Torsional levels of 1-bromo-2-fluoroethane

Let φ be the Br–C–C–F dihedral angle of 1-bromo-2-fluoroethane (SMILES FCCBr). In cm⁻¹, on 2π-periodic functions,

H = −(d/dφ)F(d/dφ) + V, F = 1.43 + 0.35 cos φ + 0.32 cos 2φ + 0.13 cos 3φ + 0.06 cos 4φ,
V = 1050 + 508 cos φ + 262 cos 2φ + 824 cos 3φ + 20 cos 4φ.

V was fitted to MP2/def2-TZVPP energies along a relaxed scan (rms error 3 cm⁻¹), and F to the inverse reduced moment of inertia; the rounded numbers define H. Let E₀ < E₁ < … be the levels whose states are even in φ. Bound the ground level E₀ and the spacings above it, and find what they prove about the shape of 1-bromo-2-fluoroethane. All claims are about this model, not about experiment.

Bounds, including derived ones, the tabulated min U and any figure marked "at least", are rounded outwards (lower ones down, upper ones up). Percentages come from the printed numbers.

Between 0° and 180°, V peaks at 0° (2664.0) and 120° (1479.2). The well at 66° has V = 295.542 and V″ = 7572.94, so its harmonic quantum is √(2·1.22775·7572.94) = 136.365 and its harmonic ground level 363.725. The well at 180° has V = 0.000 and V″ = 6556.00, so its harmonic quantum is √(2·1.33000·6556.00) = 132.057 and its harmonic ground level 66.029.

For any S(φ), Barta's inequality with exp S gives E₀ ≥ min U, where U = V − (FS′)′ − FS′². A cosine series S makes U a polynomial in cos φ, whose minimum is checked by Sturm's theorem.

S = −16 cos φ gives U ≈ 887.4 + 473.6 cos φ + 404.4 cos 2φ + 823.5 cos 3φ + 28.6 cos 4φ + 5.9 cos 5φ + 3.8 cos 6φ, with the minima 29.9 at 67° and 21.3 at 180°.

S = −22.83 cos φ + 6.494 cos 2φ gives a U with the minima 64.806 at 74° and 64.773 at 174°.

S = −13.394826 cos φ + 12.988 cos 2φ + 1.8286 cos 3φ gives a U with the minima 65.0290 at 52°, 65.0164 at 133° and 65.0114 at 174°.

cosines in S | best min U found | distance to the upper bound 65.031484, relative to the zero-point energy 65.0 | time
1 | 21.2 | 67% | 70 ms
2 | 64.77 | 0.40% | 100 ms
3 | 65.011 | 0.032% | 200 ms
4 | 65.031479 | 7.7×10⁻⁶% | 300 ms

Excited levels need another argument. Keep cos mφ for m ≤ M. Within the omitted waves H ≥ 1.16m², and only the first 4 of them couple back, so a finite matrix bounds every level from below. That floor passes E₂ only from m ≈ √(363.6/1.16) = 17.7. The upper ends are Ritz values, and the results after this table use M = 48. Rows that would repeat the one above are left out.

M | E₀ | E₂ | time
8 | [−183, 99] | [9, 638] | 7 ms
16 | [30, 66] | [186, 365] | 10 ms
24 | [65.0293, 65.0327] | [363.583, 363.630] | 20 ms
32 | [65.031483, 65.031484] | [363.624619, 363.624634] | 30 ms
40 | [65.031483, 65.031484] | [363.624627, 363.624628] | 40 ms

In this table Barta's bound with 4 cosines is passed at M = 32. The lowest harmonic level, 66.029, is too high by at least 0.99.

With E₁ in [319.0829, 319.0830], the spacing E₁ − E₀ is 254.05 to 254.06. The same truncation works in the other sector, where the bounds are subtracted before rounding. Among sin mφ, the lowest level is 128.73 to 128.74 above E₀. E₀ is about 1414.2 below the lowest peak, at 120°.

Which levels belong to the well at 66°? A Ritz vector's residual, over the certified distance to the neighbouring levels, bounds the error in any probability (Davis–Kahan), here by 7×10⁻⁷. The weights from 0° to 120°, with its symmetric images, are:

level | energy | weight
E₀ | [65.031483, 65.031484] | ≤ 0.001
E₁ | [319.0829, 319.0830] | ≤ 0.001
E₂ | [363.624627, 363.624628] | ≥ 0.999

So E₂ is the first of these levels to lie mostly in that range, and it is below the well's rim, 1479.2. That conformer of 1-bromo-2-fluoroethane is 298.59 to 298.60 cm⁻¹ above the ground level. Against the well at 180°, the minima alone would say 295.54, and the harmonic levels 297.70.

Gaps and ratios use the printed bounds unless stated. Intermediate decimals and uncertified values are each rounded from full precision, but the harmonic levels and the differences between wells use the printed ones.